Bounds on the spin states of ions of spin 1/2 and 3/2 joined by a ligand at 120°

The cluster has six orbitals and eight electrons, with model parameters in eV:
- ion A: orbital d₁ at ε = 0; U = 3
- ligand L: orbitals x and y at ε = −6; U = 4, J = 1.2
- ion B: orbitals d₁, d₂ and d₃ at ε = −4; U = 3, J = 0.5
Each atom has Σ εᵢnᵢ + U Σ nᵢ↑nᵢ↓, plus Kanamori's (U − 5J/2)nᵢnⱼ − 2J Sᵢ·Sⱼ + J(c†ᵢ↑c†ᵢ↓cⱼ↓cⱼ↑ + h.c.) for each pair of its orbitals. The hopping −t Σσ (c†ᵢσ cⱼσ + h.c.) has t = 1.04 for A(d₁)–L(x); t = −1.04 for B(d₁)–L(x); t = 0.6 for A(d₁)–L(y) and B(d₁)–L(y).

E(S) is this finite model's lowest energy with total spin S, measured from −19.5 eV, the rounded minimum without hopping. Which spin is lowest, and how much of the Hilbert space does a proof need?

Bounds are rounded outwards (lower ones down, upper ones up, after a tiny safety margin that can shift even round values). Unless stated otherwise, differences and percentages come from the printed numbers.

Write n(s) for an atom with n electrons and spin s. The atomic multiplets used below are
- A: 0(0) at 0; 1(1/2) at 0; 2(0) at 3
- L: 2(1) at −11.6; 2(0) at −9.2 and −6.8; 3(1/2) at −12; 4(0) at −12
- B: 2(1) at −6.5; 3(3/2) at −7.5; 3(1/2) at −6; 4(1) at −4.5; 4(0) at −3.5

Sort the states of spin S into classes by the multiplet on each atom. If a state's parts have lengths xₖ, then ⟨H⟩ ≥ Σ fₖxₖ² − 2Σ τₖₗxₖxₗ, where fₖ is class k's atomic energy and τₖₗ, for l < k, is the norm of the hopping between two classes. So this comparison matrix's lowest eigenvalue bounds E(S) from below. H also conserves the parity of the electron count in each of {A(d₁), L(x), L(y), B(d₁)}, B(d₂) and B(d₃), so each parity sector can have its own matrix, and E(S) is at least the least of their bounds. Numerically a lowest state lies in (even, odd, odd) for S = 1 and 2. There the matrix has 12 classes for S = 1 and four classes for S = 2.

class | A L B | f | τ to earlier rows, S = 1 | τ to earlier rows, S = 2 | x² at the bound, S = 1 | true weight
1 | 1(1/2) 4(0) 3(3/2) | 0 | – | – | 0.545 | 0.782
2 | 1(1/2) 4(0) 3(1/2) | 1.5 | – | no such state | 0.079 | 0.0002
3 | 0(0) 4(0) 4(1) | 3 | – | no such state | 0.032 | 0.005
4 | 1(1/2) 3(1/2) 4(1) | 3 | 1.20 to 1, 1.20 to 2, 1.70 to 3 | 1.20 to 1 | 0.195 | 0.102
5 | 2(0) 3(1/2) 3(3/2) | 3 | 1.20 to 1 | 1.20 to 1 | 0.091 | 0.099
6 | 1(1/2) 3(1/2) 4(0) | 4 | 1.20 to 2 | no such state | 0.005 | <10⁻⁵
7 | 2(0) 4(0) 2(1) | 4 | 1.39 to 5 | no such state | 0.011 | 0.003
8 | 2(0) 3(1/2) 3(1/2) | 4.5 | 1.20 to 2, 0.980 to 7 | no such state | 0.015 | 0.0004
9 | 2(0) 2(1) 4(1) | 6.4 | 1.20 to 4, 0.693 to 5, 0.980 to 8 | 1.20 to 4, 1.20 to 5 | 0.013 | 0.003
10 | 2(0) 2(1) 4(0) | 7.4 | 1.20 to 6, 1.20 to 8 | no such state | 0.0007 | <10⁻⁵
11 | 2(0) 2(0) 4(1) | 8.8 | 1.20 to 4, 0.980 to 5, 0.693 to 8 | no such state | 0.008 | 0.004
12 | 2(0) 2(0) 4(1) | 11.2 | 1.20 to 4, 0.980 to 5, 0.693 to 8 | no such state | 0.005 | 0.001

With their entries unrounded, the matrices' lowest eigenvalues are at least −1.209 and −0.839. Next, keep all states below a cut in f. Alone they give an upper bound. Keeping their coupling to the rest, whose own block is replaced by floors from its comparison matrix, gives a lower bound. For S = 1 the cuts keep 1, 9, 57, 84 and 97 of 105 states. The last row is a verified diagonalization, and the others took 0.2 s in all.

method | E(1) | E(2)
classes by charge alone | ≥ −1.497 | ≥ −0.855
classes by multiplet | ≥ −1.493 | ≥ −0.855
classes by multiplet and parity | ≥ −1.209 | ≥ −0.839
cut at 1 eV | [−1.209, 0.001] | [−0.839, 0.001]
cut at 3 eV | [−1.209, 0.001] | [−0.839, 0.001]
cut at 6 eV | [−0.857, −0.788] | [−0.821, −0.765]
cut at 10 eV | [−0.857, −0.844] | [−0.821, −0.820]
cut at 16 eV | [−0.857, −0.856] | [−0.821, −0.820]
all states | [−0.8563, −0.8562] | [−0.8207, −0.8206]

For S = 1 the multiplet bound in the sector shown misses the last row's upper end by 0.3528 eV, or 41% of |E(1)|, which measures the gain from hopping. Making the true state's couplings between classes all negative accounts for 0.1% of the unrounded slack; that part is interference around loops of classes. The ground state is a triplet, as the same diagonalization puts the spins not shown at or above 0.20 eV, and the quintet is 35.5 to 35.7 meV higher. Given its upper bound, the rows down to classes by charge alone already exclude the other spin shown.

With every hopping scaled, the bound by multiplet and parity and a numerical eigenvector give these brackets.

factor | E(1) | E(2) | width/|E(1)|
0.25 | [−0.0614, −0.0595] | [−0.05945, −0.05930] | 3.2%
0.5 | [−0.261, −0.232] | [−0.2309, −0.2290] | 13%
1.5 | [−2.745, −1.750] | [−1.676, −1.625] | 57%
2 | [−4.515, −2.825] | [−2.642, −2.549] | 60%